A two-electron InP quantum dot in a magnetic field

Two electrons move in a continuous plane with ħω₀ = 5 meV of parabolic confinement and a perpendicular field of 10 T. InP is modelled by one band with m* = 0.08, dielectric constant 12.5 and |g*| = 1.3, taking 1 hartree = 27211.4 meV and μ_B = 0.057884 meV/T as exact. Is the ground state a singlet or a triplet?

Bounds on ε, on energies and on the fields at which levels change order are rounded outwards (lower ones down, upper ones up). Percentages come from the printed bounds.

In meV, ½ħω_c = 0.057884 × 10/0.08 = 7.2355, ħω = √(5² + 7.2355²) = 8.7950, and the effective hartree is 27211.4 × 0.08/12.5² = 13.932. So the relative motion is p² + r²/4 + λ/r with λ = √(13.932/8.7950) = 1.2586. If λ/r raises its lowest level of angular momentum m by ε, the energy is 8.7950(2 + m + ε) − 7.2355m, less 1.3 × 0.057884 × 10 = 0.7525 for the triplets of odd m. Only m ≥ 0 can win.

In the free state, Bazley gives ε ≥ min(λ/⟨r⟩, 2), and first order ε ≤ λ⟨r⟩/(2m + 1). The tangent 1/r ≥ 3/2a − r²/2a³ leaves an oscillator.
m | ⟨r⟩ | Bazley | a | tangent | first order
0 | √(π/2) | 1.004 | 1.7 | 1.1105 + 1(√0.4876 − 1), so 0.808 | 1.578
1 | (3/2)√(π/2) | 0.669 | 2.2 | 0.8581 + 2(√0.7636 − 1), so 0.605 | 0.789
2 | (15/8)√(π/2) | 0.535 | 2.6 | 0.72612 + 3(√0.85678 − 1), so 0.502 | 0.592

Now let f be that state times n powers of r. Rayleigh–Ritz gives upper bounds, and the inner projection λ/r ≥ λ|g⟩⟨g|r|g⟩⁻¹⟨g|, on the functions g = (free Hamiltonian − energy)f, gives lower ones.
m | at λ = 0 | simple bounds | n = 8
0 | 17.590 | [26.420, 31.469] | [28.17690, 28.17691]
1 | 18.397 | [24.280, 25.337] | [24.92230, 24.92231]
2 | 20.709 | [25.414, 25.916] | [25.76415, 25.76416]
The tangent at a = 2.9 puts m = 3 above 25.376 even with the Zeeman term, and rises by about 1.1 for each further m. So the ground state is the m = 1 triplet, with the m = 2 singlet 0.84184 to 0.84186 meV higher. The simple bounds already decide among the listed m.

The first five m have these energies at other fields, where a higher m may lie lower.
B (T) | ħω | λ | m = 0 | m = 1 | m = 2 | m = 3 | m = 4
0 | √(25 + 0²) = 5.000 | 1.669 | [17.501, 17.502] | [19.831, 19.832] | [23.777, 23.778] | [28.195, 28.196] | [32.815, 32.816]
2.5 | √(25 + 1.809²) = 5.317 | 1.619 | [18.425, 18.426] | [18.947, 18.948] | [21.550, 21.551] | [24.268, 24.269] | [27.572, 27.573]
5 | √(25 + 3.618²) = 6.172 | 1.502 | [20.880, 20.881] | [19.927, 19.928] | [21.662, 21.663] | [23.185, 23.186] | [25.691, 25.692]
15 | √(25 + 10.85²) = 11.95 | 1.080 | [36.619, 36.620] | [31.535, 31.536] | [32.007, 32.008] | [31.038, 31.039] | [32.661, 32.662]
20 | √(25 + 14.47²) = 15.31 | 0.9539 | [45.349, 45.350] | [38.686, 38.687] | [39.014, 39.015] | [37.279, 37.280] | [38.938, 38.939]
30 | √(25 + 21.707²) = 22.275 | 0.7909 | [62.879, 62.880] | [53.472, 53.473] | [53.815, 53.816] | [50.821, 50.822] | [52.815, 52.816]

These selected pairs of levels provably change order:
m | n | between (T) | width/upper end | time
0 and 1 | 2 | 3.293 and 3.392 | 2.9% | 0.31 s
0 and 1 | 3 | 3.3303 and 3.3318 | 0.045% | 0.24 s
0 and 1 | 4 | 3.33061 and 3.33068 | 0.0021% | 0.25 s
0 and 1 | 6 | 3.33062 and 3.33063 | 0.00030% | 0.22 s
1 and 3 | 8 | 12.88386 and 12.88387 | 7.8×10⁻⁵% | 0.27 s